Completing the square for HeH₃⁴⁺ as a kite

Nuclei 1,2 (charge 1) are at height z = 0, 0.75 from the z axis, at azimuths 0° and 180°; nucleus 3 (charge 2) is at (0,0,1.5); nucleus 4 (charge 1) is at (0,0,−0.9). They are held fixed. An electron in ℝ³, at distances r₁, …, r₄ from them, has H = −½Δ − 1/r₁ − 1/r₂ − 2/r₃ − 1/r₄ in atomic units. We bound its ground energy E from below by an inequality that holds point by point.

Bounds are rounded outwards (lower ones down, upper ones up). Gaps, and the percentages of them closed, come from the printed numbers.

For any real vector field F, ‖∇ψ + Fψ‖² ≥ 0 shows that E is at least the infimum of W = V + ½div F − ½|F|², V being H's potential. With unit vectors uᵢ pointing away from the nuclei, div uᵢ = 2/rᵢ. So F = u₁ + u₂ + 2u₃ + u₄ cancels V exactly, but reaches |F| = 5 far away and proves only E ≥ −12.5.

The point group C₂v makes the sites within {1,2} equivalent. The distances are
site | to 1 | to 2 | to 3 | to 4
1 | 0 | 1.5 | 1.68 | 1.17
3 | 1.68 | 1.68 | 0 | 2.4
4 | 1.17 | 1.17 | 2.4 | 0

Keep those cusps but let F = Σ fᵢuᵢ weaken with tᵢ = rᵢ/(rᵢ + 1.2). Then V + ½div F = Σ [(fᵢ − Zᵢ)/rᵢ + ½uᵢ·∇fᵢ], Zᵢ being the charges. Tuning the coefficients, and then searching among round ones nearby, gives
f₁ = 1 − 3.5t₁ − 4.5t₁² + 1.5t₁t₂ + 2.5t₁t₃,
f₃ = 2 − 0.5t₃ − t₃² + 1.5t₃(t₁+t₂),
f₄ = 1 + 1.5t₄ + 0.5t₄² + 2t₄(t₁+t₂) − 2t₄t₃,
and the others by symmetry. Far away every t is 1, so Σ fᵢ = 2×(−3) + 3.5 + 5 = 2.5 and W = −3.125. At some nearer points, in floating point, with W from the two rounded columns before it:
point | all tᵢ | all fᵢ | V + ½div F | ½F² | W
centroid | 0.39 0.39 0.53 0.47 | −0.30 −0.30 2.07 2.04 | −3.794 | 0.011 | −3.805
midway 1–4 | 0.33 0.50 0.62 0.33 | 0.13 −0.86 2.08 1.68 | −2.734 | 0.308 | −3.042
midway 1–2 | 0.38 0.38 0.56 0.43 | −0.26 −0.26 2.05 1.92 | −3.698 | 0.009 | −3.707
midway 1–3 | 0.41 0.53 0.41 0.59 | −0.45 −1.25 2.21 2.67 | −3.216 | 0.384 | −3.600
midway 3–4 | 0.40 0.40 0.50 0.50 | −0.39 −0.39 2.10 2.18 | −3.777 | 0.023 | −3.800
At a nucleus W stays finite, but can depend on the direction of approach: −3.49 ± 0.38 at 1, −3.62 ± 0.35 at 3 and −2.20 ± 1.23 at 4. The lowest value that a search finds is −3.973, at the distances 0.47, 1.5, 1.7, 1.2 from the nuclei. Points prove nothing between them, so interval arithmetic covers space, up to symmetry, with about 100000 boxes, and proves W ≥ −3.98 in all of them and beyond. Hence E ≥ −3.98.

W is concave in the coefficients, so tuning them is a convex problem. The proved floors below come from unrounded coefficients, tuned with a penalty on their size and a margin far away to spare boxes; the last column is the optimum without those, on sample points and uncertified. If ten million boxes give no proof, the penalty is raised, and the table counts only the last try. Gaps are measured from the top of −3.778 ≤ E ≤ −3.767, which 15 Sturmian shells give in 6.4 s.
terms in fᵢ | coefficients | E ≥ | gap/(−E) | boxes | time | optimum
tᵢ | 3 | −6.28 | 67% | 2000 | 0.3 s | −6.25
up to tᵢ² | 6 | −5.05 | 34% | 10000 | 0.4 s | −4.99
up to tᵢ⁴ | 12 | −4.27 | 13% | 90000 | 1.0 s | −4.23
up to tᵢ², tᵢtⱼ | 13 | −3.92 | 4.1% | 300000 | 2.8 s | −3.90
up to tᵢ³, tᵢtⱼ | 16 | −3.9 | 3.5% | 200000 | 2.4 s | −3.88
up to tᵢ⁴, tᵢtⱼ, tᵢ²tⱼ, tᵢtⱼ² | 33 | −3.793 | 0.69% | 7000000 | 29 s | −3.791

From the optimum −4.99, two more powers of tᵢ close 62% of the gap, and the products tᵢtⱼ instead close 89%. Leaving out one product and its symmetric partners lowers the optimum −3.90 to −3.99 for t₁t₃ (1.68 apart) and −3.95 for t₃t₄ (2.4 apart), but widens the fourth row's optimal gap by under a fifth for t₁t₂ (1.5 apart) or t₁t₄ (1.17 apart).